Proving Temple's hypothesis for ¹A₁g, ³T₁u and ¹T₁u in two electrons on six charges 5/4 (regular octahedron, R = 1.5 bohr)

Two electrons move in the continuum around fixed point charges: X(1) and X(2) are the poles of a regular octahedron with every edge R, and X(3), X(4), X(5) and X(6) go round its equator, where R = 1.5. In atomic units Ĥ = h₁ + h₂ + 1/r₁₂, with h = −∇²/2 − (5/4)/r_X(1) − (5/4)/r_X(2) − (5/4)/r_X(3) − (5/4)/r_X(4) − (5/4)/r_X(5) − (5/4)/r_X(6). Energies omit the Coulomb energy among the centres, 12·(25/16)/1.5 + 3·(25/16)/2.121 ≈ 14.710. The point group is Oh, with X(1) at (0, 1.06, 0) and the others placed by symmetry. In each of the sectors ¹A₁g (totally symmetric), ³T₁u (transforming like z) and ¹T₁u, the levels are E₀ ≤ E₁ ≤ …, with each multiplet counted once. How much repulsion must a bound on E₁ keep for Temple's inequality to bound E₀?

Bounds are rounded outwards (lower ones and ρ down, upper ones up). Gaps and widths come from the printed numbers, and the gaps are rounded up.

For a normalized ψ of K symmetrized correlated Gaussians, λ = ⟨Ĥ⟩ is an upper bound and r = (Ĥ − λ)ψ is the residual. If λ < ρ ≤ E₁, then (Ĥ − E₀)(Ĥ − ρ) ≥ 0, which gives Temple's E₀ ≥ λ − ‖r‖²/(ρ − λ). Even with half its kinetic energy, h is certified to stay above −6.4. So with T the electrons' kinetic energy and any s > 0, Ĥ + c ≥ (T + s)/2 for c = 12.8 + s/2. Dividing the product by Ĥ + c discounts the residual's short wavelengths, and gives the weighted bound E₀ ≥ λ − μ(ρ + c)/(ρ − λ) for a certified μ ≥ 2⟨r|(T + s)⁻¹|r⟩. Both norms are rounded up far enough to cover the rounding of λ.

The states of h below −1.26 are counted by the eigenvalues above 1 of its Birman–Schwinger kernel. Expanding that in 1710 Sturmians, with a bound on the rest, shows that eigenvalue number 30 is at most 0.957, so there are only 29: 3×a₁g + 4×t₁u + 2×eg + 2×t₂g + t₂u + a₂u. Gaussian orbitals |i⟩ approximate those, and a₁g + t₂g more, marked °, allow for correlation. Bounds on their residuals prove h ≥ Σ eᵢ|i⟩⟨i| − 1.26(1 − P), where P projects on all 33. These are the main ones used below, with their radius about the centre of charge and their e:

orbital | √⟨r²⟩ | e
1a₁g | 1.04 | −5.573
1t₁u | 1.33 | −4.227
1eg | 1.59 | −3.162
2a₁g | 2.01 | −2.852
2t₁u | 2.6 | −2.171
3t₁u | 2.5 | −1.799
2eg | 3.2 | −1.692
3a₁g | 3.5 | −1.691
4t₁u | 4.4 | −1.327
4a₁g° | 2.6 | −0.953

Without repulsion a configuration has its bare energy, the sum of its e. A state with an electron outside P is only known to lie above −5.573 − 1.26 = −6.833, a ceiling on every bound from these orbitals. Bazley's projection restores part of the repulsion: by Cauchy–Schwarz, 1/r₁₂ is at least the operator that is (Q r₁₂ Q)⁻¹ on a set Q of configurations and 0 elsewhere, so that replacement lowers every level. A bound is set either by an eigenvalue of the matrix inside Q or by something left outside. Q starts from the lowest two configurations. Each later step adds the lowest one outside if that holds the bound down, and otherwise the one that gains most at that step. The first few give a certificate: with their bare energies D on a diagonal and a rounded matrix M ≥ Q r₁₂ Q, completing squares in D + M⁻¹ − x leaves as many negative ones as there are eigenvalues below x. That is done with the exact M⁻¹ and shown rounded, without terms under 0.0005, and rounding M and x can leave it a little below the table's row for the same configurations. The conclusions use each table's last row, and not these short certificates. Each table also shows how far below λ the two bounds on E₀ fall with that ρ, rounded up.

¹A₁g has 4·5/2 (a₁g⊗a₁g) + 4·5/2 (t₁u⊗t₁u) + 2·3/2 (eg⊗eg) + 3·4/2 (t₂g⊗t₂g) + 1·2/2 (t₂u⊗t₂u) + 1·2/2 (a₂u⊗a₂u) = 31 configurations. With K = 32 (61 s), λ = −10.2808851, ‖r‖² = 0.0775, s = 2, c = 13.8 and μ = 3.67×10⁻⁵.

added to Q | its bare energy | ρ set by | ρ | ρ − λ | Temple gap | weighted gap
nothing |  | (1t₁u)² | −8.454 | 1.8268851 | 0.0425 | 0.0001074
(1a₁g)² | −5.573 − 5.573 = −11.146 | (1t₁u)² | −8.454 | 1.8268851 | 0.0425 | 0.0001074
(1t₁u)² | −4.227 − 4.227 = −8.454 | 1a₁g 2a₁g | −8.425 | 1.8558851 | 0.0418 | 0.0001063
1a₁g 2a₁g | −5.573 − 2.852 = −8.425 | Q's matrix | −7.927 | 2.3538851 | 0.0330 | 0.0000916
1t₁u 2t₁u | −4.227 − 2.171 = −6.398 | Q's matrix | −7.903 | 2.3778851 | 0.0326 | 0.0000911
1a₁g 3a₁g | −5.573 − 1.691 = −7.264 | Q's matrix | −7.889 | 2.3918851 | 0.0325 | 0.0000907
1a₁g 4a₁g° | −5.573 − 0.953 = −6.526 | Q's matrix | −7.879 | 2.4018851 | 0.0323 | 0.0000905
all 31 |  | Q's matrix | −7.849 | 2.4318851 | 0.0319 | 0.0000899

Dropping the repulsion already gives ρ > λ. For the first three, with x = −7.928:

rows of M | rows of M⁻¹, to four decimals | diagonal of D + M⁻¹ − x
1.364  −0.397  −0.357 | 0.8137  0.1721  0.1163 | −2.4043
−0.397  1.676  0.297 | 0.1721  0.6487  −0.0638 | 0.1227
−0.357  0.297  2.058 | 0.1163  −0.0638  0.5153 | 0.0183

The quadratic form is about −2.404(v₁ − 0.072v₂ − 0.048v₃)² + 0.135(v₂ − 0.410v₃)² + 0.0012v₃². Outside Q nothing is below 1a₁g 3a₁g at −7.264, so E₁ ≥ −7.928, against the table's −7.927.

³T₁u has 4·4 (a₁g⊗t₁u) + 4·2 (t₁u⊗eg) + 4·3 (t₁u⊗t₂g) + 2·1 (eg⊗t₂u) + 3·1 (t₂g⊗t₂u) + 3·1 (t₂g⊗a₂u) = 44 configurations. With K = 64 (78 s), λ = −9.187226, ‖r‖² = 0.0920, s = 2, c = 13.8 and μ = 3.10×10⁻⁵.

added to Q | its bare energy | ρ set by | ρ | ρ − λ | Temple gap | weighted gap
nothing |  | 1a₁g 2t₁u | −7.744 | 1.443226 | 0.0638 | 0.000131
1a₁g 1t₁u | −5.573 − 4.227 = −9.800 | 1a₁g 2t₁u | −7.744 | 1.443226 | 0.0638 | 0.000131
1a₁g 2t₁u | −5.573 − 2.171 = −7.744 | 1t₁u 1eg | −7.389 | 1.798226 | 0.0512 | 0.000111
1t₁u 1eg | −4.227 − 3.162 = −7.389 | 1a₁g 3t₁u | −7.372 | 1.815226 | 0.0507 | 0.000110
1a₁g 3t₁u | −5.573 − 1.799 = −7.372 | Q's matrix | −7.362 | 1.825226 | 0.0505 | 0.000110
1a₁g 4t₁u | −5.573 − 1.327 = −6.900 | Q's matrix | −7.352 | 1.835226 | 0.0502 | 0.000109
1t₁u 2eg | −4.227 − 1.692 = −5.919 | Q's matrix | −7.350 | 1.837226 | 0.0501 | 0.000109
all 44 |  | Q's matrix | −7.340 | 1.847226 | 0.0499 | 0.000109

Dropping the repulsion already gives ρ > λ. For the first three, with x = −7.363:

rows of M | rows of M⁻¹, to four decimals | diagonal of D + M⁻¹ − x
1.803  −0.262  −0.232 | 0.5701  0.0548  0.0581 | −1.8669
−0.262  2.665  0.055 | 0.0548  0.3807  −0.0037 | −0.0003
−0.232  0.055  2.226 | 0.0581  −0.0037  0.4554 | 0.4294

The quadratic form is about −1.867(v₁ − 0.029v₂ − 0.031v₃)² + 0.431(v₃ − 0.005v₂)² + 0.0013v₂². Outside Q nothing is below 1a₁g 3t₁u at −7.372, so E₁ ≥ −7.372.

¹T₁u has 4·4 (a₁g⊗t₁u) + 4·2 (t₁u⊗eg) + 4·3 (t₁u⊗t₂g) + 2·1 (eg⊗t₂u) + 3·1 (t₂g⊗t₂u) + 3·1 (t₂g⊗a₂u) = 44 configurations. With K = 64 (79 s), λ = −8.918237, ‖r‖² = 0.0973, s = 2, c = 13.8 and μ = 5.72×10⁻⁵.

added to Q | its bare energy | ρ set by | ρ | ρ − λ | Temple gap | weighted gap
nothing |  | 1a₁g 2t₁u | −7.744 | 1.174237 | 0.0829 | 0.000296
1a₁g 1t₁u | −5.573 − 4.227 = −9.800 | 1a₁g 2t₁u | −7.744 | 1.174237 | 0.0829 | 0.000296
1a₁g 2t₁u | −5.573 − 2.171 = −7.744 | 1t₁u 1eg | −7.389 | 1.529237 | 0.0637 | 0.000240
1t₁u 1eg | −4.227 − 3.162 = −7.389 | 1a₁g 3t₁u | −7.372 | 1.546237 | 0.0630 | 0.000238
1a₁g 3t₁u | −5.573 − 1.799 = −7.372 | Q's matrix | −7.351 | 1.567237 | 0.0621 | 0.000236
1a₁g 4t₁u | −5.573 − 1.327 = −6.900 | Q's matrix | −7.340 | 1.578237 | 0.0617 | 0.000235
1t₁u 2a₁g | −4.227 − 2.852 = −7.079 | Q's matrix | −7.337 | 1.581237 | 0.0616 | 0.000234
all 44 |  | Q's matrix | −7.324 | 1.594237 | 0.0611 | 0.000233

Dropping the repulsion already gives ρ > λ. For the first three, with x = −7.352:

rows of M | rows of M⁻¹, to four decimals | diagonal of D + M⁻¹ − x
1.344  −0.316  −0.304 | 0.8001  0.0925  0.1519 | −1.6479
−0.316  2.649  0.052 | 0.0925  0.3884  0.0050 | −0.0036
−0.304  0.052  1.570 | 0.1519  0.0050  0.6662 | 0.6292

The quadratic form is about −1.648(v₁ − 0.056v₂ − 0.092v₃)² + 0.643(v₃ + 0.021v₂)² + 0.0013v₂². Outside Q nothing is below 1a₁g 3t₁u at −7.372, so E₁ ≥ −7.372.

Below, E₀ is enclosed by λ and the smallest gap. Separate Ritz calculations bound E₁ from above. The width of E₀'s enclosure is given relative to the ionization energy (the ion's ground energy, from a separate trial function, less this level's upper bound: −5.572 + 10.280 = 4.708 for ¹A₁g, −5.572 + 9.187 = 3.615 for ³T₁u, −5.572 + 8.918 = 3.346 for ¹T₁u).

sector | leading configurations of E₀ → E₁ (uncertified) | E₀ | width | E₁ | E₁ − E₀
¹A₁g | (1a₁g)² (98%) → 1a₁g 2a₁g (92%) | [−10.2809750, −10.2808851] | 0.0019% | [−7.849, −7.801] | [2.431, 2.480]
³T₁u | 1a₁g 1t₁u (99%) → 1a₁g 2t₁u (97%) | [−9.187335, −9.187226] | 0.0030% | [−7.34, −7.315] | [1.847, 1.873]
¹T₁u | 1a₁g 1t₁u (97%) → 1a₁g 2t₁u (93%) | [−8.918470, −8.918237] | 0.0070% | [−7.324, −7.283] | [1.594, 1.636]

The second Ritz value of ψ's Gaussians, −7.727 in ¹A₁g, −7.235 in ³T₁u and −7.205 in ¹T₁u, is above E₁ and would be a false ρ. The lowest triplet is ³T₁u, as the same methods give ³Eg ≥ −8.155, ³A₁g ≥ −7.921, ³T₁g ≥ −7.856 and at least −7.661 in every other sector.